Barta's bound for the XXZ model on a 14-site fragment of the simple cubic lattice

For 14 spins 1/2, H = Σ (SᵢˣSⱼˣ + SᵢʸSⱼʸ + 2 SᵢᶻSⱼᶻ) over 21 bonds: 1–4, 1–8, 2–3, 2–5, 2–9, 3–4, 3–10, 4–11, 5–12, 6–7, 6–9, 7–8, 7–10, 8–11, 9–10, 9–12, 10–11, 10–13, 11–14, 12–13, 13–14. Bound the lowest energy E with total Sᶻ = 0, and the step from E to the lowest energy with Sᶻ = 1.

Bounds are rounded outwards (lower ones down, upper ones up) unless marked “about”, and the stars' minima are rounded down. Errors and the step's range come from the printed bounds.

Rotating the sublattice {1,3,5,7,9,11,13} by π about z (Marshall) makes every exchange element −1/2, so E ≥ min Hψ/ψ for any ψ > 0 on the 3432 configurations with 7 spins down. If a counts antiparallel bonds, ψ = 1 has Hψ/ψ = 10.5 − 1.5a. As a is at most 21 and averages 21×2×7×7/(14×13) = 147/13, −21 ≤ E ≤ −6.461.

Take ψ = tᵃ with t = 1.4. Exchanging an antiparallel bond's spins adds −½t^(the change in a) to the diagonal energy. The worst configuration at each a:
a | configurations | down spins of the worst | Hψ/ψ
21 | 2 | {1,3,5,7,9,11,13} | −10.5 − ½(6t⁻³ + 6t⁻⁴ + 4t⁻⁵ + 3t⁻⁶ + 2t⁻⁷) ≥ −13.041
18 | 12 | {1,3,5,6,9,11,13} | −7.5 − ½(t³ + t⁻¹ + 8t⁻³ + 6t⁻⁴ + 2t⁻⁵) ≥ −11.654
17 | 28 | {2,4,6,8,10,11,12} | −6.5 − ½(t⁴ + 2t⁻¹ + 4t⁻² + 3t⁻³ + 4t⁻⁴ + 3t⁻⁵) ≥ −11.502
16 | 60 | {1,3,5,7,8,9,13} | −5.5 − ½(t⁵ + t + 2t⁻¹ + 2t⁻² + 2t⁻³ + 5t⁻⁴ + 3t⁻⁵) ≥ −11.408
15 | 132 | {1,5,7,9,10,11,13} | −4.5 − ½(t⁶ + 6t⁻¹ + 4t⁻² + 4t⁻³) ≥ −12.157
14 | 264 | {1,3,5,7,9,10,13} | −3.5 − ½(t⁷ + t + 2 + 3t⁻¹ + 3t⁻² + 4t⁻³) ≥ −13.037
13 | 432 | {1,3,5,6,9,10,13} | −2.5 − ½(t⁵ + t² + 3t + 1 + 3t⁻¹ + 2t⁻² + 2t⁻³) ≥ −10.716
12 | 608 | {5,7…11,13} | −1.5 − ½(t⁶ + 2t³ + t + 1 + 3t⁻¹ + 2t⁻² + 2t⁻³) ≥ −11.155
11 | 662 | {3,5,7,8,10,11,13} | −0.5 − ½(t⁷ + 2t³ + t + 4 + 3t⁻¹) ≥ −12.287
10 | 576 | {2,3,5,7,8,10,13} | 0.5 − ½(t⁴ + 4t³ + 4t + 1) ≥ −10.209
9 | 370 | {2,3,7…11} | 1.5 − ½(t⁶ + 3t³ + 2t² + 2t + 1) ≥ −10.241
8 | 188 | {3,4,7,8,10,11,13} | 2.5 − ½(t⁷ + t⁴ + t³ + 2t² + 2t + t⁻¹) ≥ −9.781
7 | 66 | {1,2,5,6,8,9,12} | 3.5 − ½(t⁷ + 2t⁴ + 2t³ + t + 1) ≥ −9.557
6 | 28 | {2,3,5,6,7,9,10} | 4.5 − ½(t⁵ + 3t⁴ + t³ + t) ≥ −6.024
5 | 4 | {1,3,4,7,8,10,11} | 5.5 − ½(t⁵ + 3t⁴ + t³) ≥ −4.324
So E ≥ −13.041. Raising t worsens the row a = 14, and lowering it a = 21. Numerically, those values of a hold 2.3% and 70% of the true state's weight.

For comparison, a star of d bonds with Sᶻ = m has its lowest level at −Δ/4 − ½√((d+1)²/4 + (Δ² − 1)m²) if |m| ≤ (d − 1)/2, where Δ = 2 is the zz coupling. Its polarized states, at Δd/4, lie higher. H is the sum of the stars of 2, 3 and 4 bonds around {1,3,5,7,9,11,13}, with the minima −0.5 − ½√(1.5² + 3×0.5²), −0.5 − ½√(2² + 3×1²) and −0.5 − ½√(2.5² + 3×1.5²), so E ≥ −2×1.367 − 3×1.823 − 2×2.303 = −12.809.

The eigenvector certifies −11.78649 ≤ E ≤ −11.78648. Barta's and Rayleigh's bounds, each optimized, with parameters counted after symmetry and errors relative to that upper end:
  tᵃ (1 parameter): −13.040 (11%) and −11.365 (3.6%)
  a factor per bond (11 parameters): −12.435 (5.5%) and −11.484 (2.6%)
  + pairs at distance 2 (28 parameters, 0.2 s): −12.079 (2.5%) and −11.601 (1.6%)
  + all pairs (41 parameters, 0.4 s): −11.977 (1.6%) and −11.669 (1.0%)
Rayleigh's best t is about 1.863, and at its unrounded value Barta's bound is about −55.4.

With 6 spins down, such functions give [−10.581, −9.927]. So by them alone the step lies between −10.581 + 11.669 = 1.088 and −9.927 + 11.977 = 2.05. That sector's eigenvector certifies [−10.05153, −10.05152], and the two eigenvectors narrow the difference to [1.73495, 1.73497].